The lowest ¹S level of C⁴⁺, with all forces screened at κ = 1.5

Two electrons move in continuous space around a fixed nucleus of charge 6. In atomic units,
H = p₁²/2 + p₂²/2 − 6exp(−1.5r₁)/r₁ − 6exp(−1.5r₂)/r₂ + exp(−1.5r₁₂)/r₁₂.
The ¹S sector has L = 0, even parity and symmetry in the positions of 1 and 2. Its continuum starts at E∞, the screened 1s energy of C⁵⁺. Enclose its lowest level E₁, relative to the binding energy B₁ = E∞ − E₁, taking the bound on E₂ from a homotopy.

Bounds and the final range are rounded outwards (lower ends down, upper ends up). Gaps and shortfalls come from the printed numbers, unless stated otherwise.

The start. Dropping exp(−1.5r₁₂)/r₁₂ leaves H(0), two electrons in −6exp(−1.5r)/r. Counting nodes in interval arithmetic gives −10.4731051509 ≤ E∞ ≤ −10.4731051507. Every other orbital lies above −0.30, and twice that exceeds E∞, so below E∞ one electron stays in 1s. Screening raises a level by between 0 and 9:
orbital | Coulomb | screened ≥ | Coulomb + 9
1s | −18.000 | −10.474 | −9.000
There is no 2s level below −0.3.
Adding E∞, the lowest ¹S levels of H(0) are at least −20.948 (1s²) and −10.774 (all the rest).

The homotopy. H(t) = H(0) + t exp(−1.5r₁₂)/r₁₂ increases with t, so E₂ ≥ −10.774, which is H(0)'s bound, holds at t = 1 too, with no intermediate step.

Temple and Lehmann. Take the bound on E₂ as ρ = −10.774. No level lies between E₁ and ρ, so (H − E₁)(H + 10.774) ≥ 0. Any ψ with ⟨H⟩ < −10.774 and variance σ² then gives E₁ ≥ ⟨H⟩ − σ²/(−10.774 − ⟨H⟩). Temple's bound uses the lowest Rayleigh–Ritz function, and Lehmann's the function that maximizes the right-hand side, among
ψ = P(Ω) exp(−6r₁ − 6r₂) + P(Ω − 2) exp(−13r₁ − 13r₂) + (1 ↔ 2),
where each P(n) is any polynomial of degree n in r₁, r₂, r₁₂ (absent for n < 0). The table gives the Ritz upper bound, that function's variance, the two lower bounds, and the gap from Lehmann to Ritz.
Ω | terms | Ritz | σ² | Temple | Lehmann | gap/B₁ | seconds
0 | 1 | −18.3 | 13.3 | −20.1 | −20.1 | 0.22 | 0.02
1 | 3 | −18.608 | 5.71 | −19.34 | −18.84 | 0.028 | 0.04
2 | 8 | −18.656 | 0.278 | −18.692 | −18.670 | 0.0017 | 0.1
3 | 16 | −18.6571 | 0.0516 | −18.6637 | −18.6606 | 4.3e-4 | 0.2
5 | 47 | −18.657306 | 0.001373 | −18.65749 | −18.65742 | 1.4e-5 | 0.7
7 | 104 | −18.657308082 | 4.824e-5 | −18.6573143 | −18.6573115 | 4.2e-7 | 3
At Ω = 2, by the unrounded values, Lehmann gives up about 0.0011 in ⟨H⟩ to cut σ² from 0.278 to 0.108. Interval arithmetic certifies −18.6573115 ≤ E₁ ≤ −18.657308082, and the upper bound gives the scale B₁ ≈ 8.184.

A certificate of 8 terms:
ψ = (1 + 1.1r₂ − 1.1r₁r₂ + 0.91r₂r₁₂) exp(−6r₁ − 6r₂) + (−1.5r₂ + 0.65r₁₂ − 150r₁r₂² + 54r₁r₂r₁₂) exp(−13r₁ − 13r₂) + (1 ↔ 2)
has ⟨H⟩ ≈ −18.6354 and σ² ≈ 0.630. Subtracting 0.630/7.8614 gives E₁ ≥ −18.716, which is 0.0072 B₁ short of the upper bound. Refitting without each term in turn, with unrounded coefficients, multiplies the shortfall by 120, 5.4, 3.6, 2.6, 1.5, 2.5, 2.3, 1.9.

What mattered for E₁. With the space at Ω = 5 restricted in one way at a time, the unrounded bounds lie this far from the unrounded Ritz value at Ω = 7, in units of B₁:
restriction | terms | Ritz above | Lehmann below
full space | 47 | 2.2e-7 | 1.2e-5
without exp(−13r₁ − 13r₂) | 34 | 1.2e-6 | 6.4e-5
no r₁₂ in P | 18 | 0.0032 | 0.065
even powers of r₁₂ in P | 28 | 5.5e-4 | 0.040
P linear in r₁₂ | 31 | 9.1e-5 | 0.0038
P quadratic in r₁₂ | 39 | 4.0e-6 | 2.4e-4

What follows. One unit of energy is about 27.211 eV, and the approximate values come from the lower ends. The last 2 columns show how far each lower bound falls short of the best upper one, divided by that level's scale.
k | Bₖ | ≈ Bₖ in eV | H(0) | Lehmann
1 | 8.184202931 to 8.184206350 | 223 | 0.28 | 4.2e-7
Any second ¹S level is bound by at most 0.31.